Two qubits with Heisenberg exchange, and one mode with transverse coupling

With Pauli matrices X, Y, Z and an untruncated oscillator a, in units of a's quantum,
H = 1.5(Z₁ + Z₂) − 0.25(X₁X₂ + Y₁Y₂ + Z₁Z₂) + a†a + 0.6X₁(a + a†).
Bound the ground energy E from below, by sums of squares and by constraints on the ground state's moments.

Bounds are rounded outwards (lower ones down, upper ones up). Gaps and percentages come from the printed numbers, unless stated otherwise.

H is real and commutes with Z₁Z₂(−1)^(a†a). A Ritz state with up to 6 quanta gives E ≤ −3.33667260, which is S ≈ 0.0867 below the uncoupled level at −3.250. Dropping the square A†A with A = 0.6X₁ + a leaves −0.36 + 1.5(Z₁ + Z₂) − 0.25(X₁X₂ + Y₁Y₂ + Z₁Z₂), so E ≥ −3.6100, a gap of 3.2 S.

Any other squares A†A may be dropped too, if what remains acts on the qubits alone. Letting A combine a, a† and qubit operators of the same symmetry gives −3.3398, closing 99% of that gap. Further terms in A, the best pair first, with the runners-up in brackets:
Z₁Z₂a and Z₁Z₂a†: −3.33685, 99.9% closed (in their place, the pair with Z₁a would reach about −3.33686 and that with Y₁Y₂a −3.33914).

Pruned and rounded, such a certificate is H = R + Σ Qᵢⱼvᵢ†vⱼ, with Q positive semidefinite and given by its lower triangle:
v = (X₁, iY₁, X₁Z₂, iY₁Z₂, a, a†),
Q = [1.148; −1.116, 1.092; 0.131, −0.134, 0.035; −0.157, 0.154, −0.032, 0.035; 0.34, −0.26, −0.033, −0.033, 0.932; 0.26, −0.26, 0.033, −0.033, 0, 0.068].
Expanding reproduces H's terms with oscillators, here up to adjoints:
X₁a: 0.34 + 0.26 = 0.6
a†a: 0.932 + 0.068 = 1
iY₁a: 0.26 − 0.26 = 0
X₁Z₂a: −0.033 + 0.033 = 0
iY₁Z₂a: 0.033 − 0.033 = 0
What remains is R = −2.378 − 0.796Z₁ + 0.93Z₂ − 0.25(X₁X₂ + Y₁Y₂) − 0.832Z₁Z₂, whose lowest eigenvalue gives E ≥ −3.344. This short version closes 97% of the first gap.

Allowing every A that is linear in the oscillator is the same as minimizing ⟨H⟩ over moments of degree 2 with all ⟨A†A⟩ ≥ 0, and gives −3.33683. An eigenstate also has ⟨[H, O]⟩ = 0, which that optimum violates. Of the most violated cases, these four gain most, with shares from unrounded bounds:
[H, X₁X₂a²] = −1.2X₂a − 2X₁X₂a² + 3i(X₁Y₂a² + Y₁X₂a²) has the mean 0.020. Imposed alone, it closes 43% of what is left.
[H, iX₁Y₂a²] = −1.2iY₂a − 0.5(Z₁a² − Z₂a²) + 3(X₁X₂a² − Y₁Y₂a²) − 2iX₁Y₂a² has the mean −0.017. Imposed alone, it closes 38% of what is left.
[H, iX₁Y₂a†a] = 0.6i(Y₂a − Y₂a†) − 0.5(Z₁a†a − Z₂a†a) + 3(X₁X₂a†a − Y₁Y₂a†a) has the mean −0.0035. Imposed alone, it closes 27% of what is left.
[H, Z₁X₂a] = −0.6iY₁X₂ + 0.5i(Y₁a − Y₂a) − Z₁X₂a + 3iZ₁Y₂a − 1.2i(Y₁X₂a² + Y₁X₂a†a) has the mean −0.0029. Imposed alone, it closes 1.3% of what is left.
A ground state has ⟨O†[H, O]⟩ ≥ 0 as well, since O cannot lower its energy. One case limits the fourth moment:
O = a²: ⟨1.2X₁a†²a + 2a†²a²⟩ ≤ 0.

In the table O runs over the products whose commutator fits the degree, and ⟨Oᵢ†[H, Oⱼ]⟩ is a positive matrix.
constraints | moments | lower bound | gap/S | time
degree 2: squares | 27 | −3.33683 | 0.0018 | 10 ms
and [H, O] | 27 | −3.336695 | 2.6e-4 | 10 ms
and O†[H, O] | 27 | −3.33667262* | 2.3e-7 | 40 ms
degree 4: squares alone | 65 | −3.33683 | 0.0018 | 40 ms
and O†[H, O] for O = a² | 65 | −3.33667294 | 3.9e-6 | 30 ms
and [H, O] | 65 | −3.33667268 | 9.2e-7 | 30 ms
and O†[H, O] | 65 | −3.33667262* | 2.3e-7 | 80 ms
*Proved, but the solver was too inaccurate to tell whether these constraints give more.
Squares of degree 4 alone gain nothing, as their quartic terms cannot cancel. The solver's residuals are bounded with the ground state's ‖aᵏψ‖ ≤ 0.6ᵏ, which follows from taking those powers for O. Maximizing ⟨H⟩ under the last row's constraints gives E ≤ −3.3366726 with no trial state.

With ⟨H⟩ held below the Ritz bound, the sixth row encloses these moments of the equal mixture of ground states:
moment | first row's optimum (uncertified) | proved
⟨Z₁⟩ | −0.959 | [−0.9591, −0.9590]
⟨Z₂⟩ | −0.999 | [−0.9995, −0.9994]
⟨X₁X₂⟩ | 0.008 | [0.0079, 0.0080]
⟨Y₁Y₂⟩ | 0.001 | [0.0012, 0.0013]
⟨Z₁Z₂⟩ | 0.958 | [0.9585, 0.9586]
⟨X₁a⟩ | −0.156 | [−0.1550, −0.1549]
⟨a²⟩ | 0.094 | [0.0929, 0.0930]
⟨a†a⟩ | 0.030 | [0.0290, 0.0291]